Matching powers in a factorization for a four-term power-law potential in four dimensions

A particle in four dimensions has H = −∇² + V with V = r⁴ + 2r² − 5r − 3/r (ħ²/2m = 1). E₀ is its lowest energy. Choose the factorization so as to cancel as much of V as possible. Does it give E₀ exactly?

Bounds are rounded outwards (lower ones down, upper ones up). Percentages come from the rounded numbers as printed.

The ground state has no node, so work among radial states. Here ∇²ψ = ψ″ + 3ψ′/r, with weight r³.

For real W(r), integrating ‖ψ′ + Wψ‖² by parts gives H = A†A + U, with A = d/dr + W and U = V + div W − W², where div W = W′ + 3W/r (it is enough to treat ψ that vanish near r = 0). As A†A ≥ 0, E₀ ≥ inf U, and a number lies under U if the difference can be written with no negative term. Take W = ar² + br + k, and cancel the coefficients in U of
  r⁴: 1 − a² = 0, take a = 1
  r³: −2ab = −2b = 0, so b = 0
  r²: −2ak − b² + 2 = 2 − 2k = 0, so k = 1

With W = r² + 1,
  div W = 5r + 3/r and W² = r⁴ + 2r² + 1
  U = −1
is constant. A annihilates χ = exp(−∫W), and χ = e^(−r³/3 − r) has finite energy. So E₀ = −1 exactly.

For comparison: the state ψ = e^(−a²r²/2) has ⟨rⁿ⁺²⟩/⟨rⁿ⟩ = (n + 4)/(2a²) and ⟨r⟩ = 3√π/(4a), and kinetic energy 2a². So ⟨H⟩ = 2a² + 6/a⁴ + 4/a² − 15√π/(4a) − 3√π·a/2, which has a minimum near a = 1.45, and a = 3/2 gives E₀ ≤ 9/2 + 32/27 + 16/9 − 5√π/2 − 9√π/4 = 403/54 − 19√π/4 < −0.956. That is too high by 1.0% of the kinetic energy (4.24).